Diamagnetism and the Landau bound combined

(a) A particle in the plane has H = Π² + V, where Π = p − A and ħ = 2m = 1. The field curl A is B = 4r², and V = r⁴ − r². Enclose its lowest energy E₀ over all angular momenta.
(b) As in (a), with B = 6r².
(c) As in (a), with B = 8r².

Bounds are rounded outwards (lower ones down, upper ones up). Gaps and percentages come from the rounded numbers as printed.

(a) As [Π₁, Π₂] = iB, Π² − B is a square. By the diamagnetic inequality also Π² ≥ div W − W² for any radial field W, with div W = W′ + W/r. Mixing them in shares θ and 1 − θ gives H ≥ U = V + θB + (1 − θ)(div W − W²).

θ = 1 has U = r⁴ + 3r², and so E₀ ≥ 0.

θ = 0 with W = 5r²/6 + 1/3 has
  U = r⁴ − r² + (−25r⁴/36 − 5r²/9 + 5r/2 − 1/9 + 1/(3r)) = 11r⁴/36 − 14r²/9 + 5r/2 − 1/9 + 1/(3r)
  r(U − 7/5) = 11r⁵/36 − 14r³/9 + 5r²/2 − 68r/45 + 1/3 = (r − 2/3)²[(r − 1)²(11r/36 + 3/4) + 29r²/108 + 2r/45] + r³/540 + 173r²/4860 ≥ 0
so E₀ ≥ 7/5 = 1.4.

θ = 1/2 with W = 2r²/5 + 9r/5 has
  U = r⁴ − r² + (1/2)·4r² + (1/2)(−4r⁴/25 − 36r³/25 − 81r²/25 + 6r/5 + 18/5) = 23r⁴/25 − 18r³/25 − 31r²/50 + 3r/5 + 9/5
  U − 9/5 = 23r⁴/25 − 18r³/25 − 31r²/50 + 3r/5 = r(r − 1)²(23r/25 + 3/25) + r(r − 13/20)² + 23r/400 ≥ 0
so E₀ ≥ 9/5 = 1.8.

Upper bound. Take A azimuthal, of size r³. Radial states see the potential r⁶ + r⁴ − r². Take ψ = (1 + 4r²/3)φ with φ = e^(−5r²/3), so that ψ′/φ = −40r³/9 − 2r/3. Averaging over the normalized φ², ⟨rⁿ⁺²⟩/⟨rⁿ⟩ = 3(n + 2)/20, so ⟨r²⟩ = 3/10, ⟨r⁴⟩ = 9/50, ⟨r⁶⟩ = 81/500, ⟨r⁸⟩ = 243/1250 and ⟨r¹⁰⟩ = 729/2500. Then
  norm = ⟨16r⁴/9 + 8r²/3 + 1⟩ = 8/25 + 4/5 + 1 = 53/25
  kinetic = ⟨1600r⁶/81 + 160r⁴/27 + 4r²/9⟩ = 16/5 + 16/15 + 2/15 = 22/5
  potential = ⟨16r¹⁰/9 + 40r⁸/9 + 17r⁶/9 − 5r⁴/3 − r²⟩ = 324/625 + 108/125 + 153/500 − 3/10 − 3/10 = 2721/2500
and E₀ ≤ (22/5 + 2721/2500)/(53/25) = 13721/5300 < 2.59.

So 1.80 ≤ E₀ ≤ 2.59, a gap of 30% of ⟨Π²⟩ (2.62). Numerically (uncertified) E₀ ≈ 2.568. On the same scale the lower bounds 0.00, 1.40 and 1.80 miss it by 98%, 45% and 29%, and the upper by 0.84%.

(b) θ = 1 has U = r⁴ + 5r², and so E₀ ≥ 0.

θ = 0 with W = 5r²/6 + 1/3 has
  U = r⁴ − r² + (−25r⁴/36 − 5r²/9 + 5r/2 − 1/9 + 1/(3r)) = 11r⁴/36 − 14r²/9 + 5r/2 − 1/9 + 1/(3r)
  r(U − 7/5) = 11r⁵/36 − 14r³/9 + 5r²/2 − 68r/45 + 1/3 = (r − 2/3)²[(r − 1)²(11r/36 + 3/4) + 29r²/108 + 2r/45] + r³/540 + 173r²/4860 ≥ 0
so E₀ ≥ 7/5 = 1.4.

θ = 1/2 with W = r²/3 + 7r/3 has
  U = r⁴ − r² + (1/2)·6r² + (1/2)(−r⁴/9 − 14r³/9 − 49r²/9 + r + 14/3) = 17r⁴/18 − 7r³/9 − 13r²/18 + r/2 + 7/3
  U − 67/30 = 17r⁴/18 − 7r³/9 − 13r²/18 + r/2 + 1/10 = r(r − 7/8)²(17r/18 + 7/8) + (11/128)(r − 1)² + r/512 + 9/640 ≥ 0
so E₀ ≥ 67/30 > 2.233.

Upper bound. Take A azimuthal, of size 3r³/2. Radial states see the potential 9r⁶/4 + r⁴ − r². Take ψ = (1 + 2r²)φ with φ = e^(−2r²), so that ψ′/φ = −8r³. Averaging over the normalized φ², ⟨rⁿ⁺²⟩/⟨rⁿ⟩ = (n + 2)/8, so ⟨r²⟩ = 1/4, ⟨r⁴⟩ = 1/8, ⟨r⁶⟩ = 3/32, ⟨r⁸⟩ = 3/32 and ⟨r¹⁰⟩ = 15/128. Then
  norm = ⟨4r⁴ + 4r² + 1⟩ = 1/2 + 1 + 1 = 5/2
  kinetic = ⟨64r⁶⟩ = 6
  potential = ⟨9r¹⁰ + 13r⁸ + 9r⁶/4 − 3r⁴ − r²⟩ = 135/128 + 39/32 + 27/128 − 3/8 − 1/4 = 119/64
and E₀ ≤ (6 + 119/64)/(5/2) = 503/160 < 3.144.

So 2.233 ≤ E₀ ≤ 3.144, a gap of 28% of ⟨Π²⟩ (3.20). Numerically (uncertified) E₀ ≈ 3.0939. On the same scale the lower bounds 0.000, 1.400 and 2.233 miss it by 97%, 53% and 27%, and the upper by 1.6%.

(c) θ = 1 has U = r⁴ + 7r², and so E₀ ≥ 0.

θ = 0 with W = 4r²/5 + 2/5 has
  U = r⁴ − r² + (−16r⁴/25 − 16r²/25 + 12r/5 − 4/25 + 2/(5r)) = 9r⁴/25 − 41r²/25 + 12r/5 − 4/25 + 2/(5r)
  r(U − 98/75) = 9r⁵/25 − 41r³/25 + 12r²/5 − 22r/15 + 2/5 = (r − 1)²[(5/18)(r − 6/5)² + 9r³/25 + 7r²/18] + 4r⁴/75 ≥ 0
so E₀ ≥ 98/75 > 1.30.

θ = 1/2 with W = r²/6 + 8r/3 has
  U = r⁴ − r² + (1/2)·8r² + (1/2)(−r⁴/36 − 8r³/9 − 64r²/9 + r/2 + 16/3) = 71r⁴/72 − 4r³/9 − 5r²/9 + r/4 + 8/3
  U − 21/8 = 71r⁴/72 − 4r³/9 − 5r²/9 + r/4 + 1/24 = r(r − 2/3)²(71r/72 + 47/54) + (1/6)(r − 1/2)² + 29r/972 ≥ 0
so E₀ ≥ 21/8 > 2.62.

Upper bound. Take A azimuthal, of size 2r³. Radial states see the potential 4r⁶ + r⁴ − r². Take ψ = (1 + 3r²/2)φ with φ = e^(−9r²/4), so that ψ′/φ = −27r³/4 − 3r/2. Averaging over the normalized φ², ⟨rⁿ⁺²⟩/⟨rⁿ⟩ = (n + 2)/9, so ⟨r²⟩ = 2/9, ⟨r⁴⟩ = 8/81, ⟨r⁶⟩ = 16/243, ⟨r⁸⟩ = 128/2187 and ⟨r¹⁰⟩ = 1280/19683. Then
  norm = ⟨9r⁴/4 + 3r² + 1⟩ = 2/9 + 2/3 + 1 = 17/9
  kinetic = ⟨729r⁶/16 + 81r⁴/4 + 9r²/4⟩ = 3 + 2 + 1/2 = 11/2
  potential = ⟨9r¹⁰ + 57r⁸/4 + 19r⁶/4 − 2r⁴ − r²⟩ = 1280/2187 + 608/729 + 76/243 − 16/81 − 2/9 = 2870/2187
and E₀ ≤ (11/2 + 2870/2187)/(17/9) = 29797/8262 < 3.61.

So 2.62 ≤ E₀ ≤ 3.61, a gap of 27% of ⟨Π²⟩ (3.69). Numerically (uncertified) E₀ ≈ 3.564. On the same scale the lower bounds 0.00, 1.30 and 2.62 miss it by 97%, 61% and 26%, and the upper by 1.2%.